A donor in a parabolic dot and a magnetic field

The confinement has ω_x = 1, ω_y = 1 and ω_z = 1, and B = 1 lies along z. In effective atomic units and without spin, H = ½(p + A)² + ½x² + ½y² + ½z² − 1/r, with A = (−½y, ½x, 0). Enclose E, the lowest level with L_z = m = −3 and even parity under z → −z, in the 3D continuum.

Bounds, including intermediate ones, are rounded outwards (lower ones down, upper ones up). Gaps and percentages come from the printed numbers.

In this sector H = H₀ − 1/r with H₀ = ½p² + 0.625ρ² + ½z² − 1.5, where ρ² = x² + y². Its transverse frequency is 1.118. Its spectrum in the sector starts at E₀ = 4·1.118 + 0.5·1 − 1.5 ≈ 3.472.

Dropping the harmonic terms leaves the Coulomb level n = 4, so E ≥ −1/32 − 1.5. By the diamagnetic inequality, 0.24(p + A)² − 1/r ≥ −0.5/0.48. The rest of H is at least 2.6467, so E ≥ 1.6050. The tangent 0.625ρ² ≥ 3.2863 − 4.32/ρ² turns |m| = 3 into 0.6 and n into 1.6, so dropping the well in z, E ≥ 1.5909. Giving 0.05p² to the attraction puts its level n = 4 at −0.03125/0.1. Then H₀ − 0.05p² starts at 4.9721·√0.9 − 1.5 ≥ 3.2169. Together, E ≥ 2.9044. From above, the trial function r³ e^(−λr) with nℓ = 4f has ⟨H⟩ = 0.5λ² − 0.25λ − 1.5 + 13.75/λ², and λ = 2.4 gives E ≤ 3.1672.

To prove E ≥ ε, show that H − ε has no negative eigenvalue. For a share t of the kinetic energy, write H − ε = [t(p² + λ²)/2 − 1/r] + W. The bracket is diagonal in the Sturmians, which are Coulomb functions with the common exponent λ and ⟨1/r⟩ = 1. Its entries are tλn − 1, with n = radial nodes + ℓ + 1, so only the first few are negative. If W ≥ 0, then W ≥ WP(PWP)⁻¹PW for any projector P (Aronszajn), and with P on a few Sturmians that leaves a finite matrix. For one function φ, with w = ⟨s, Wφ⟩ on each Sturmian s, the determinant changes sign, so that one negative eigenvalue is lifted, if ⟨φ, Wφ⟩ + Σw²/(tλn − 1) < 0. Sturmians left out of a table have w = 0.

Take t = 0.09741, λ = 2.5 and ε = 2.9193. Then H₀ − 0.048705p² starts at 4.97214·√0.90259 − 1.5 ≥ 3.22376. That is at least ε + tλ²/2 = 3.22370625, so W ≥ 0. For the single Sturmian φ with nℓ = 4f,
  Wφ = [9.0259/r − 7.5443 + 0.625ρ² + ½z²]φ.
The table has each operator's element between s and φ at λ = 1. By scaling, w is their sum with the weights −7.5443/2.5 = −3.01772, 0.625/2.5³ = 0.04 and 0.5/2.5³ = 0.032, plus 9.0259 for s = φ.
s (nℓ) | overlap | ρ² | z² | w | tλn − 1 | w²/(tλn − 1)
4f | 4 | 80 | 10 | 0.4750 | −0.0259 | −8.711
5f | −√2 | −60√2 | −15√2/2 | 0.5342 | 0.217625 | 1.311
6f | 0 | 40 | 5 | 1.760 | 0.46115 | 6.717
6h | 0 | −8√5 | 8√5 | −0.1431 | 0.46115 | 0.04441
7f | 0 | −4√30/3 | −√30/6 | −0.3213 | 0.704675 | 0.1465
7h | 0 | 4√15/3 | −4√15/3 | 0.04131 | 0.704675 | 0.0024
The last column and ⟨φ, Wφ⟩ = 0.4750 add up to −0.015 < 0. That lifts the bracket's only negative entry, so E ≥ 2.9193.

Now P takes all Sturmians with n ≤ N. The upper bound is Rayleigh–Ritz's in the same shells, with its own λ, and both are checked in interval arithmetic.
N | functions | λ | t | lower | upper | gap/binding | seconds, given λ
4 | 1 | 2.6 | 0.0932 | 2.919 | 3.17 | 0.46 | 0.01
5 | 2 | 3.5 | 0.06382 | 2.9199 | 2.991 | 0.13 | 0.01
6 | 4 | 2.8 | 0.08524 | 2.9213 | 2.948 | 0.048 | 0.01
8 | 9 | 2.8 | 0.08522 | 2.92149 | 2.9243 | 0.0051 | 0.02
10 | 16 | 4 | 0.05234 | 2.921514 | 2.92182 | 5.6e-4 | 0.02
13 | 30 | 5 | 0.03668 | 2.921516 | 2.9215407 | 4.5e-5 | 0.02
17 | 56 | 5 | 0.036 | 2.92153914 | 2.92153926 | 2.2e-7 | 0.02
With E₀ ≈ 3.472135955, the binding energy obeys 0.55059669 ≤ E₀ − E ≤ 0.55059682, and relative gaps use its lower end. The earlier lower bounds fall short of the best upper one by 809% (free atom), 239% (diamagnetic inequality), 242% (tangent), 3.1% (shared kinetic energy) and 0.41% (one-function projection).

Keeping only the lowest angular momenta, at N = 13 and the same λ, with t searched afresh:
max ℓ | its weight in ψ at N = 17 (uncertified) | lower | upper
3 | 0.9988 | 2.92129 | 2.9240
5 | 0.0011 | 2.921493 | 2.9215467
7 | 1.4e-6 | 2.921516 | 2.9215407
9 | 1.7e-9 | 2.921516 | 2.9215407

The best Ritz function's moments (uncertified), with the first trial's in brackets, are ⟨1/r⟩ ≈ 0.560 (0.600), ⟨ρ²⟩ ≈ 3.39 (3.47) and ⟨z²⟩ ≈ 0.468 (0.434).

Varying a factor on the confining frequencies:
factor | E₀ | binding at least | at most
0.3 | 0.9824 | 0.38624 | 0.38626
0.7 | 2.291 | 0.48136 | 0.48138
1 | 3.472 | 0.55059 | 0.55060
1.4 | 5.146 | 0.63541 | 0.63542

The sector's lowest level of H + gρ² is concave in g, and its slope is the mean ⟨ρ²⟩. So the chords between lower bounds at ±g and E ≤ 2.92153926 enclose that mean.
g | lower at g | lower at −g | mean ≥ | ≤
0.2 | 3.55345834 | 2.18166632 | 3.15 | 3.70
0.02 | 2.98875543 | 2.85327720 | 3.360 | 3.414
0.002 | 2.92830702 | 2.91476082 | 3.3838 | 3.3893
The magnetic moment is −dE/dB = 1.5 − 0.25⟨ρ²⟩, so it lies between 0.6526 and 0.6541.